Branching on symmetry in a 2-RDM bound: 6 electrons in 6 orbitals of the molecule B1C=N1 with its B–C bond stretched to 1.90 Å

The molecule CH₂BN (SMILES B1C=N1), with its B–C bond stretched from 1.46 to 1.90 Å. Bond lengths in Å: C–N 1.34; B–N 1.47. We keep 6 electrons in 6 atom-centred combinations of RHF/def2-SVP orbitals, and freeze the other 14. They are 1 = sp(B→N), 2 = sp(N→B), 3 = sp(N), 4 = p(B), 5 = p(C), 6 = p(N).

H = Σ h_pq E_pq + ½ Σ (pq|rs)(E_pq E_rs − δ_qr E_ps), where E_pq = a_p†a_q + b_p†b_q, and a and b annihilate up and down electrons. Our bounds are for this finite model, defined by these rounded integrals, with h_pq = h_qp, (pq|rs) = (qp|rs) = (rs|pq) and all others zero. Repulsion integrals under 2 were replaced by their mean field. All energies are in millihartree.
h11 = −2274, h22 = −3468, h33 = −3169, h44 = −1857, h55 = −1833, h66 = −3139, h12 = −427, h13 = −63, h23 = −145, h45 = −59, h46 = −87, h56 = −103
(11|11) = 640, (11|22) = 497, (11|33) = 355, (11|44) = 487, (11|55) = 268, (11|66) = 396, (22|22) = 951, (22|33) = 638, (22|44) = 352, (22|55) = 331, (22|66) = 715, (33|33) = 742, (33|44) = 271, (33|55) = 303, (33|66) = 637, (44|44) = 493, (44|55) = 248, (44|66) = 306, (55|55) = 619, (55|66) = 344, (66|66) = 732
(12|12) = 17, (13|13) = 16, (14|14) = 65, (16|16) = 6, (23|23) = 52, (26|26) = 72, (34|34) = 2, (35|35) = 2, (36|36) = 78, (45|45) = 2, (46|46) = 4, (56|56) = 5
(11|12) = 34, (11|13) = −49, (11|23) = 16, (11|45) = −3, (11|46) = 6, (22|13) = −4, (22|23) = 45, (22|45) = 5, (22|46) = −3, (22|56) = −16, (33|12) = −20, (33|13) = 36, (33|23) = 18, (33|45) = 4, (33|46) = −13, (33|56) = −15, (44|12) = 12, (44|13) = −38, (44|23) = 9, (44|45) = −4, (44|46) = −2, (44|56) = 3, (55|13) = −3, (55|23) = −20, (55|45) = −6, (55|46) = 4, (55|56) = −8, (66|12) = −12, (66|13) = 15, (66|23) = 19, (66|45) = 6, (66|46) = −9, (66|56) = −11
(12|13) = −7, (12|23) = 3, (12|46) = 5, (12|56) = 2, (13|23) = −5, (13|46) = −2, (14|16) = 11, (14|24) = 2, (14|26) = 19, (14|34) = −9, (14|36) = 10, (15|26) = 2, (16|24) = 2, (16|26) = 4, (16|36) = 8, (23|56) = −5, (24|26) = 3, (25|26) = −5, (25|36) = −5, (26|34) = −4, (26|35) = −5, (26|36) = 37, (34|36) = −6, (35|36) = −6, (46|56) = 2

We want a narrow window on the energy E of the lowest singlet. Does symmetry help more than further positivity conditions? The variational 2-RDM (two-electron reduced density matrix) lower bound, or bootstrap, is a semidefinite program. Its unknowns are the one- and two-body moments (expectation values), and it minimizes ⟨H⟩ under conditions that the true state meets. The moments that it finds, the minimizer, need not be those of any state. They can be taken real, and averaged over spin rotations and the changes of orbitals' signs that leave H unchanged. We start with the sum rules ⟨N⟩ = 6, ⟨E_pq N⟩ = 6⟨E_pq⟩ and ⟨S²⟩ = 0, and with ⟨O†O⟩ ≥ 0 for every O that removes two electrons (the P condition), adds two (Q) or moves one (G). Our plan from the start is to branch on a symmetry. In the first step we compare that with some cheap conditions, and then we set a target for the gap. At each later step we try further conditions, going on to larger ones, up to a limit, if none gains much. We shortlist them by their results, and from that list keep the cheapest that meets the target, or else the cheapest that gains at least two thirds as much as the best.

For orbital 1, say, α1 = a1†a1, β1 = b1†b1, α1′ = 1 − α1, n1 = E11, m1 = 2 − n1, q1 = n1 − 1, S1 is its spin, and z1 and s1 project on zero and single occupation. A configuration lists the number of electrons in each orbital. The upper bound comes from a trial state, here the lowest singlet eigenvector, at −11165.038. Its main configurations, with their weights rounded down, are 112011 22.6%, 112002 13.1%, 022011 12.2%, 112101 11.4%, 022101 7.9%, 022002 5.4%. Numbers are computed in floating point unless they are called proved. Proved bounds are rounded outwards. Unproved energies and gains can be off by 1 in their last digit, as we round them so that they add up. Working uses the printed numbers, an expectation value given without working uses the unrounded moments, and a 0 may be a small number rounded.

Step 1. P, Q and G give −11171.133, which leaves a gap of 6.095. We show a few of the moments, rounded, in units of 10⁻⁴. We mostly pick ones that differ a lot from the trial state's, or that a test below depends on.
moment | meaning | trial state | minimizer
m3 | holes in sp(N) | 55 | 164
q6 | excess electrons in p(N) | 768 | 687
m3q6 | holes in sp(N) times excess electrons in p(N) | 31 | 82
S1·S4 | spin correlation of sp(B→N) and p(B) | 90 | 146
S2·S4 | spin correlation of sp(N→B) and p(B) | −98 | −160
E23 | an electron from sp(N) to sp(N→B) | −25 | 1
E63² | a pair from sp(N) to p(N) | −299 | −480
Against the trial state, the minimizer changes the terms of H that move no electrons by −2.27. Among the others, it saves most on moving an electron from sp(N) to sp(N→B) (−1.94), then a pair from sp(N) to p(N) (−1.41), then two electrons from sp(N→B) and sp(N) to p(N) (−0.64).

To find the numbered tests, we scan thousands of simple inequalities at the minimizer, and pick a few that it breaks, favouring short ones with a large estimated gain.

(1) An odd number of electrons in sp(N), p(C) and p(N) leaves a net spin. With Y = m3 − q5 − q6 − 1 and T = S3 + S5 + S6, Y + 2Tz is odd, so its square is at least 1, and averaging over rotations gives 3Y² + 4T² ≥ 3.
⟨Y²⟩ = ⟨3 − m3 + 2 q5 + 2 q6 + 2 z3 − s5 − s6 − 2 m3q5 − 2 m3q6 + 2 q5q6⟩ = 30000 − 164 + 2(−4095) + 2(687) + 2(61) − 5159 − 6179 − 2(8) − 2(82) + 2(−2465) = 6694
⟨T²⟩ = ⟨¾ s3 + ¾ s5 + ¾ s6 + 2 S3·S5 + 2 S3·S6 + 2 S5·S6⟩ = ¾(42) + ¾(5159) + ¾(6179) + 2(−15) + 2(8) + 2(−3046) = 2429
⟨3Y² + 4T² − 3⟩ = 3(6694) + 4(2429) − 30000 = −202, which is impossible. The trial state gives 121. Mixing in 202/323 ≈ 63% of the trial state would repair it, so alone it can close at most that much of the gap.

Erdahl's T1 condition is ⟨O†O + OO†⟩ ≥ 0 for any sum O of products of three annihilators. The three-body terms cancel. T2 is like T1, but for products of a creator followed by two annihilators. Braces limit O to some orbitals. Three sets in braces give the orbitals for each of O's three factors. Doublet or quartet limits O to that spin. We can ask that a few orbitals have a positive reduced density matrix, with only the electron numbers and spins that the other orbitals can complete. Its higher moments are new unknowns, shared with any other condition on those orbitals.
A condition's cost is its number of Lagrange multipliers: one for an equation or inequality, and r(r + 1)/2 for each spin block with r rows, which makes 2034 for P, Q and G. Its least eigenvalue is that of its matrix at the current minimizer, in the moments' units, with a row for each distinct product of operators. Its gain is the rise in the bound when we add it and solve again. A density matrix has a row for each allowed state. Higher moments are chosen to make the least eigenvalue as large as possible, even where kept conditions share them.
To search for good orbitals for a type of condition, we estimate the gains of many choices, solve with up to three of the most promising, and list the best. Other candidates may just take the orbitals of a numbered test. In all we solve with 13 conditions, and list 6.
condition | cost | least eigenvalue | gain
(1) alone | 1 | – | 0.114
(1) for every choice of orbitals | 20 | – | 0.120
T2 on {1,2} | 39 | 0.66 | 0.000
density matrix of {4,5,6} | 105 | −4.3 | 0.699
T1 on {1,2,3,4} | 220 | −20 | 1.310
quartet T2 on {1,2,3,5}†{3,5,6}{4,5,6} | 300 | −36 | 0.674

Now consider symmetry. Every term of H changes the number of electrons in {1,2,3} by an even amount, so an eigenstate can be taken to have a definite parity there, which is that of the number of singly occupied orbitals.
{1,2,3} is even in the trial state, which requires four inequalities. The minimizer does worst on s1 − s2 + s3 ≥ 0, with ⟨s1 − s2 + s3⟩ = 5549 − 5558 + 42 = 33, which passes this test.

We can add the density matrix of such a set with both parities, or branch: solve once with only its even states and once with only its odd ones, and take the lower of the two bounds.
orbitals | both parities | even | odd | gain
{1,2,3} | −11170.439 | −11170.322 | −10920.499 | 0.811
As planned, we branch on {1,2,3}, which gains less than the best of the conditions above, even though we put a low cap on their cost. The density matrix with both parities already gives 0.694 of that gain. Adding all of T1 instead would gain 4.742 at a cost of 2695. The odd branch is already above the trial state, so only the even one needs more work, and its gap is 5.284. We set a target of 0.5. From now on, a density matrix keeps only the states that can occur in that branch.

Step 2.
moment | meaning | trial state | minimizer
m3 | holes in sp(N) | 55 | 140
q6 | excess electrons in p(N) | 768 | 715
S1·S2 | spin correlation of sp(B→N) and sp(N→B) | −4085 | −4133
S2·S4 | spin correlation of sp(N→B) and p(B) | −98 | −150
E63² | a pair from sp(N) to p(N) | −299 | −504

The negative eigenvalues of the whole T1 matrix, over spin orbitals, add up to −1529 in those units, with most weight on products of the orbitals 356 (11%), 124 (8%), 456 (5%) and 156 (5%). Those of T2 add up to −6755, led by 4†56 (3%), 2†56 (2%), 1†56 (2%) and 6†12 (2%).

(2) This tests the amplitude for moving two electrons from sp(N) and p(C) to sp(N→B) and p(B) with the T1 operators u = a1a2a4 and v = a1a3a5, writing (u,v) for ⟨u†v + vu†⟩.
(u,u) = ⟨α1α2α4 + α1′α2′α4′⟩ = ⟨¼ − ¼ q1 − ¼ q2 + ¼ q1q2 + ¼ q1n4 + ¼ q2n4 + ⅓ S1·S2 + ⅓ S1·S4 + ⅓ S2·S4⟩ = 2500 − ¼(−1990) − ¼(2007) + ¼(−4455) + ¼(−1190) + ¼(1150) + ⅓(−4133) + ⅓(140) + ⅓(−150) = −9, which is already impossible
(v,v) = ⟨α1α3α5 + α1′α3′α5′⟩ = ⟨¼ + ¼ q1 + ¼ q5 − ¼ q1m3 + ¼ q1q5 − ¼ m3q5 + ⅓ S1·S3 + ⅓ S1·S5 + ⅓ S3·S5⟩ = 2500 + ¼(−1990) + ¼(−4121) − ¼(−17) + ¼(625) − ¼(20) + ⅓(−4) + ⅓(47) + ⅓(0) ≈ 1142
(u,v) = ⟨a2†a4†a5a3⟩ = ⟨⅙ E23E45 − ⅙ E43E25⟩ = ⅙(−360) − ⅙(215) ≈ −96
For O = 13u + v, (O,O) = 169(−9) + 1142 + 26(−96) = −2875, which is impossible. The trial state gives 606. So alone it can close at most 2875/3481 ≈ 83% of the gap.

(3) An odd number of electrons in sp(N), p(C) and p(N) leaves a net spin. With Y = m3 − q5 − q6 − 1 and T = S3 − S5 − S6, Y + 2Tz is odd, so 3Y² + 4T² ≥ 3.
⟨Y²⟩ = ⟨3 − m3 + 2 q5 + 2 q6 + 2 z3 − s5 − s6 − 2 m3q5 − 2 m3q6 + 2 q5q6⟩ = 30000 − 140 + 2(−4121) + 2(715) + 2(61) − 5121 − 6179 − 2(20) − 2(69) + 2(−2485) = 6722
⟨T²⟩ = ⟨¾ s3 + ¾ s5 + ¾ s6 − 2 S3·S5 − 2 S3·S6 + 2 S5·S6⟩ = ¾(17) + ¾(5121) + ¾(6179) − 2(0) − 2(6) + 2(−3047) ≈ 2382
⟨3Y² + 4T² − 3⟩ = 3(6722) + 4(2382) − 30000 = −306, which is impossible. The trial state gives 136.

We solve with 15 conditions, and list 9.
condition | cost | least eigenvalue | gain
(2) alone | 1 | – | 0.505
(2) with any coefficients | 3 | −17 | 0.517
T2 on {1,2} | 39 | 2.1 | 0.000
(3) for every choice of orbitals | 60 | – | 0.210
quartet T2 on {6}†{1,4,5}{2,3,4,5,6} | 78 | −18 | 0.700
density matrix of {3,5,6} | 104 | −2.1 | 0.418
T1 on {1,2,3,4} | 220 | −19 | 0.768
density matrices of {1,2,6}, {3,5,6} and {4,5,6} | 264 | −14 | 1.298
quartet T2 on {2,4,5,6} | 300 | −34 | 0.895
We keep the density matrices of {1,2,6}, {3,5,6} and {4,5,6}, and the gap falls to 3.986.

Step 3.
moment | meaning | trial state | minimizer
S1·S5 | spin correlation of sp(B→N) and p(C) | 47 | 0
S2·S5 | spin correlation of sp(N→B) and p(C) | −53 | −4
E23 | an electron from sp(N) to sp(N→B) | −25 | −35
E61E42 | electrons from sp(B→N) to p(N) and from sp(N→B) to p(B) | 99 | 189
E61E52 | electrons from sp(B→N) to p(N) and from sp(N→B) to p(C) | 90 | 188

The negative eigenvalues of T1 add up to −916, led by 356 (8%), 124 (7%), 123 (6%) and 456 (6%). Those of T2 add up to −3880, led by 6†12 (2%), 5†12 (2%), 4†12 (2%) and 6†35 (2%).

(4) This tests the amplitude for moving two electrons from sp(B→N) and sp(N→B) to p(B) and p(N) with the T1 operators u = a1a2a4, v = a1a2a5 and w = a4a5a6.
(u,u) = ⟨α1α2α4 + α1′α2′α4′⟩ = ⟨¼ − ¼ q1 − ¼ q2 + ¼ q1q2 + ¼ q1n4 + ¼ q2n4 + ⅓ S1·S2 + ⅓ S1·S4 + ⅓ S2·S4⟩ = 1
(v,v) = ⟨α1α2α5 + α1′α2′α5′⟩ = ⟨¼ + ¼ q1q2 + ¼ q1q5 + ¼ q2q5 + ⅓ S1·S2 + ⅓ S1·S5 + ⅓ S2·S5⟩ = 9
(w,w) = ⟨α4α5α6 + α4′α5′α6′⟩ = ⟨¼ − ¼ q5 − ¼ q6 + ¼ n4q5 + ¼ n4q6 + ¼ q5q6 + ⅓ S4·S5 + ⅓ S4·S6 + ⅓ S5·S6⟩ = 3
(u,v) = ⟨−a4†a5 + a4†a5α1 + a4†a5α2⟩ = ⟨−⅙ E45 + ⅙ E45q1 + ⅙ E45q2 − ⅙ E15E41 − ⅙ E25E42⟩ = 8
(u,w) = ⟨a5†a6†a2a1⟩ = ⟨⅙ E51E62 − ⅙ E61E52⟩ = −5
(v,w) = ⟨−a4†a6†a2a1⟩ = ⟨−⅙ E41E62 + ⅙ E61E42⟩ = 14
For O = u − v + w, (O,O) = 1 + 9 + 3 − 2(8) + 2(−5) − 2(14) = −41, which is impossible. The trial state gives 4.5.

T2′ extends T2 by letting each of its two squares add its own single annihilators, on any of the same orbitals, to O. A triangle inequality says that the probabilities of an occupation pattern on three spin orbitals and of its opposite have a nonnegative sum.
We solve with 24 conditions, and list 11.
condition | cost | least eigenvalue | gain
T2 on {1,2} | 39 | 6.6 | 0.000
T2′ on {1,2} | 81 | 4.0 | 0.000
T1 on {1,4}{2,6}{4,5} | 126 | −13 | 0.405
quartet T2 on {2,4,5,6}†{1,4,6}{2,4,6} | 300 | −12 | 0.337
quartet T2 on {2,4,5,6} | 300 | −3.2 | 0.078
density matrices of {1,2,4}, {1,3,4} and {2,3,4} | 312 | −0.82 | 0.825
all triangle inequalities | 440 | 0.78 | 0.000
T2′ on {1,2,4} | 606 | −6.3 | 0.034
density matrix of {2,3,5,6} | 708 | −0.76 | 1.673
T2 on {1,2}†{1,2,3}{4,5,6} | 837 | −17 | 1.104
T1 on {1,2,3,4,6} | 875 | −24 | 1.437
The last addition has cut the gain of quartet T2 on {2,4,5,6} from 0.895 to 0.078. We keep the density matrix of {2,3,5,6}, and the gap falls to 2.313.

Step 4.
moment | meaning | trial state | minimizer
S1·S5 | spin correlation of sp(B→N) and p(C) | 47 | 0
S2·S5 | spin correlation of sp(N→B) and p(C) | −53 | −11
E23 | an electron from sp(N) to sp(N→B) | −25 | −17
E41² | a pair from sp(B→N) to p(B) | −97 | −194
E61E42 | electrons from sp(B→N) to p(N) and from sp(N→B) to p(B) | 99 | 177
Against the trial state, the minimizer changes the terms of H that move no electrons by −1.37. Among the others, it saves most on moving a pair from sp(B→N) to p(B) (−0.63), then an electron from sp(N) to sp(N→B) (−0.62), then a pair from sp(N→B) to p(N) (−0.48).

The negative eigenvalues of T1 add up to −473, led by 123 (8%), 456 (7%), 124 (6%) and 346 (6%). Those of T2 add up to −1873, led by 5†12 (3%), 4†12 (3%), 6†12 (3%) and 4†16 (2%).

(5) This tests the amplitude for moving two electrons from sp(B→N) and sp(N→B) to p(B) and p(N) with the T1 operators u = a1a2a5, v = a4a5a6 and w = a1a2a6.
(u,u) = ⟨α1α2α5 + α1′α2′α5′⟩ = ⟨¼ + ¼ q1q2 + ¼ q1q5 + ¼ q2q5 + ⅓ S1·S2 + ⅓ S1·S5 + ⅓ S2·S5⟩ = 8
(v,v) = ⟨α4α5α6 + α4′α5′α6′⟩ = ⟨¼ − ¼ q5 − ¼ q6 + ¼ n4q5 + ¼ n4q6 + ¼ q5q6 + ⅓ S4·S5 + ⅓ S4·S6 + ⅓ S5·S6⟩ = 4
(w,w) = ⟨α1α2α6 + α1′α2′α6′⟩ = ⟨¼ + ¼ q1q2 + ¼ q1q6 + ¼ q2q6 + ⅓ S1·S2 + ⅓ S1·S6 + ⅓ S2·S6⟩ = 6
(u,v) = ⟨−a4†a6†a2a1⟩ = ⟨−⅙ E41E62 + ⅙ E61E42⟩ = 13
(u,w) = ⟨−a6†a5 + a6†a5α1 + a6†a5α2⟩ = ⟨−⅙ E65 + ⅙ E65q1 + ⅙ E65q2 − ⅙ E15E61 − ⅙ E25E62⟩ = 4
(v,w) = ⟨a4†a5†a2a1⟩ = ⟨⅙ E41E52 − ⅙ E51E42⟩ = 0
For O = 3u − 3v − w, (O,O) = 9(8) + 9(4) + 6 − 18(13) − 6(4) + 6(0) = −144, which is impossible. The trial state gives 23.5.

We solve with 21 conditions, and list 9.
condition | cost | least eigenvalue | gain
(5) alone | 1 | – | 0.170
quartet T2 on {1,2,4,6} | 300 | −6.1 | 0.046
quartet T2 on {3,4,5,6}†{1,4,6}{2,4,6} | 300 | −5.1 | 0.092
T2 on {1,2,4} | 423 | −1.8 | 0.004
T2′ on {1,2,4} | 606 | −1.9 | 0.004
T1 on {1,2,3,4,6} | 875 | −17 | 0.646
quartet T2 on {1,2,3,4,5,6}†{1,4,5,6}{2,4,5,6} | 1830 | −16 | 0.580
T2 on {1,2,4,5,6}†{1,6}{1,2,5,6} | 2155 | −16 | 0.257
all of T1 | 2695 | −27 | 1.290
We keep all of T1, and the gap falls to 1.023.

Step 5.
moment | meaning | trial state | minimizer
m3 | holes in sp(N) | 55 | 66
S1·S4 | spin correlation of sp(B→N) and p(B) | 90 | 101
S2·S4 | spin correlation of sp(N→B) and p(B) | −98 | −108
E23 | an electron from sp(N) to sp(N→B) | −25 | −21
E63² | a pair from sp(N) to p(N) | −299 | −325

The whole T1 matrix has hardly any negative part. The negative eigenvalues of T2 add up to −332, led by 6†24 (5%), 4†16 (5%), 5†16 (4%) and 6†25 (4%).

We solve with 15 conditions, and list 8.
condition | cost | least eigenvalue | gain
density matrix of {1,2,3,6} | 245 | −0.59 | 0.310
T2′ on {1,2,3} | 606 | 1.3 | 0.000
T1 on {1,2,3,4,6} | 875 | 0.52 | 0.000
T2 on {1,2,3,4} | 2380 | 1.5 | 0.000
T2′ on {1,2,3,6} | 2928 | −3.1 | 0.029
quartet T2 | 4095 | −6.4 | 0.250
T2 on {1,2,4,5,6} | 9150 | −7.8 | 0.094
T2′ on {1,2,3,4,6} | 10455 | −7.9 | 0.500
We keep T2′ on {1,2,3,4,6}, and the gap falls to 0.523.

Step 6.
moment | meaning | trial state | minimizer
s6 | p(N) singly occupied | 6170 | 6198
S4·S5 | spin correlation of p(B) and p(C) | −755 | −745
S4·S6 | spin correlation of p(B) and p(N) | −1602 | −1619
E23 | an electron from sp(N) to sp(N→B) | −25 | −22
E63² | a pair from sp(N) to p(N) | −299 | −309

The negative eigenvalues of T2 add up to −169, led by 6†24 (8%), 4†16 (6%), 5†16 (5%) and 6†25 (4%).

condition | cost | least eigenvalue | gain
density matrix of {1,2,3,6} | 245 | −0.24 | 0.111
density matrices of {1,4,5,6} and {2,4,5,6} | 490 | −0.29 | 0.163
quartet T2 | 4095 | −4.2 | 0.058
T2′ on {1,3,4,5,6} | 10455 | −5.9 | 0.160
We keep the density matrix of {1,2,3,6}, and the gap falls to 0.412.

That meets the target. Without branching, the same additions and the density matrix of {1,2,3} with both parities would leave 0.473. For comparison, the even branch would leave 1.290 with all of T1 at a cost of 2695, or 0.162 with all of T2′ at a cost of 30201.

For the conditions that we kept, the Lagrange multipliers write H as a constant plus terms with nonnegative expectation values (a sum-of-squares certificate, too long to print). Rounding them and the trial state, checking in exact arithmetic and rounding the result outwards proves that the odd branch is at least −10920.500, and that −11165.451 ≤ E ≤ −11165.038.
Evaluating the certificate in the trial state shows where the remaining gap is, rounded so as to add up: 0.015 in P, 0.008 in Q, 0.124 in G, 0.022 in the density matrices of {1,2,6}, {3,5,6} and {4,5,6}, 0.017 in the density matrix of {2,3,5,6}, 0.065 in all of T1, 0.149 in T2′ on {1,2,3,4,6} and 0.012 in the density matrix of {1,2,3,6}. The other condition has under 0.001.